Testing the harmonic approximation for a quadratic-plus-quartic potential on the line

(a) A particle on the line has H = −d²/dx² + V with V = x⁴ − x²/4 (ħ²/2m = 1). E₀ is its lowest energy. Let C be the estimate of E₀ from the harmonic approximation at the minimum of V. Prove or refute the claim E₀ ≥ C.
(b) E₀ is its lowest energy among odd states. The rest is as in (a).

Bounds are rounded outwards (lower ones down, upper ones up), and in the proof C is rounded towards E₀. Gaps and percentages come from the rounded numbers as printed.

(a) The ground state has no node, so work among even states. By symmetry all formulas are written for x > 0.

V has its least value −1/64 at x = √2/4, where its second derivative in x is 1. So C = −1/64 + √(1/2) = √2/2 − 1/64 < 0.6915.

For real W(x), integrating ‖ψ′ + Wψ‖² by parts gives H = A†A + U, with A = d/dx + W and U = V + W′ − W² (W(0) = 0 leaves no boundary term). As A†A ≥ 0, E₀ ≥ inf U, and a number lies under U if the difference can be written with no negative term. With W = bx² + ax, U = (1 − b²)x⁴ − 2abx³ − (a² + 1/4)x² + 2bx + a, and inf U is largest near a = 0.843 and b = 0.383. For W = 2x²/5 + 4x/5,
  W′ = 4x/5 + 4/5 and W² = 4x⁴/25 + 16x³/25 + 16x²/25
  U = 21x⁴/25 − 16x³/25 − 89x²/100 + 4x/5 + 4/5
  U − 4/5 = 21x⁴/25 − 16x³/25 − 89x²/100 + 4x/5 = x(x − 1)²(21x/25 + 3351/4400) + (49/176)x(x − 13/35)² ≥ 0
so E₀ ≥ 4/5 = 0.8. That exceeds C, so the claim is true here.

Upper bound. The mean energy of any trial state is at least E₀. The state ψ = e^(−ax²/2) has ⟨xⁿ⁺²⟩/⟨xⁿ⟩ = (n + 1)/(2a), and kinetic energy a/2. So ⟨H⟩ = a/2 + 3/(4a²) − 1/(8a), which has a minimum near a = 1.38, and a = 3/2 gives E₀ ≤ 3/4 + 1/3 − 1/12 = 1.

A more flexible state does better. Take ψ = (1 + 3x²/4)φ with φ = e^(−9x²/8), so that ψ′/φ = −27x³/16 − 3x/4. Averaging over the normalized φ², ⟨xⁿ⁺²⟩/⟨xⁿ⟩ = 2(n + 1)/9, so ⟨x²⟩ = 2/9, ⟨x⁴⟩ = 4/27, ⟨x⁶⟩ = 40/243 and ⟨x⁸⟩ = 560/2187. Then
  norm = ⟨9x⁴/16 + 3x²/2 + 1⟩ = 1/12 + 1/3 + 1 = 17/12
  kinetic = ⟨729x⁶/256 + 81x⁴/32 + 9x²/16⟩ = 15/32 + 3/8 + 1/8 = 31/32
  potential = ⟨9x⁸/16 + 87x⁶/64 + 5x⁴/8 − x²/4⟩ = 35/243 + 145/648 + 5/54 − 1/18 = 787/1944
and E₀ ≤ (31/32 + 787/1944)/(17/12) = 10681/11016 < 0.9696.

So 0.8000 ≤ E₀ ≤ 0.9696, a gap of 17% of the zero-point energy (0.983). Numerically (uncertified) E₀ ≈ 0.96761. On the same scale the lower bound misses it by 17%, and the upper bounds 1.0000 and 0.9696 by 3.3% and 0.20%. C ≈ 0.69148 lies below the numerical E₀ by 28% of that scale.

(b) Writing ψ = xf(|x|) makes f a radial function in 3 dimensions, with ∇²f = f″ + 2f′/x and weight x². Below, x stands for |x|.

V has its least value −1/64 at x = √2/4, where its second derivative in x is 1. So C = −1/64 + √(1/2) = √2/2 − 1/64 < 0.70.

For real W(x), integrating ‖f′ + Wf‖² by parts gives H = A†A + U, with A = d/dx + W and U = V + div W − W², where div W = W′ + 2W/x (it is enough to treat f that vanish near x = 0). With W = ax, U = x⁴ − (a² + 1/4)x² + 3a, and inf U is largest near a = 1.38. For W = 3x/2,
  div W = 9/2 and W² = 9x²/4
  U = x⁴ − 5x²/2 + 9/2
  U − 47/16 = x⁴ − 5x²/2 + 25/16 = (x² − 5/4)² ≥ 0
so E₀ ≥ 47/16 > 2.93. That exceeds C, so the claim is true here.

Upper bound. The state f = e^(−ax²/2) has ⟨xⁿ⁺²⟩/⟨xⁿ⟩ = (n + 3)/(2a), and kinetic energy 3a/2. So ⟨H⟩ = 3a/2 + 15/(4a²) − 3/(8a), which has a minimum near a = 1.66, and a = 5/3 gives E₀ ≤ 5/2 + 27/20 − 9/40 = 29/8 < 3.63.

A more flexible state does better. Take f = (1 + x²/2)φ with φ = e^(−9x²/8), so that f′/φ = −9x³/8 − 5x/4. Averaging over the normalized φ², ⟨xⁿ⁺²⟩/⟨xⁿ⟩ = 2(n + 3)/9, so ⟨x²⟩ = 2/3, ⟨x⁴⟩ = 20/27, ⟨x⁶⟩ = 280/243 and ⟨x⁸⟩ = 560/243. Then
  norm = ⟨x⁴/4 + x² + 1⟩ = 5/27 + 2/3 + 1 = 50/27
  kinetic = ⟨81x⁶/64 + 45x⁴/16 + 25x²/16⟩ = 35/24 + 25/12 + 25/24 = 55/12
  potential = ⟨x⁸/4 + 15x⁶/16 + 3x⁴/4 − x²/4⟩ = 140/243 + 175/162 + 5/9 − 1/6 = 497/243
and E₀ ≤ (55/12 + 497/243)/(50/27) = 6443/1800 < 3.58.

So 2.93 ≤ E₀ ≤ 3.58, a gap of 18% of the height above the bottom of the well (3.59). Numerically (uncertified) E₀ ≈ 3.571. On the same scale the lower bound misses it by 18%, and the upper bounds 3.63 and 3.58 by 1.6% and 0.25%. C ≈ 0.691 lies below the numerical E₀ by 80% of that scale.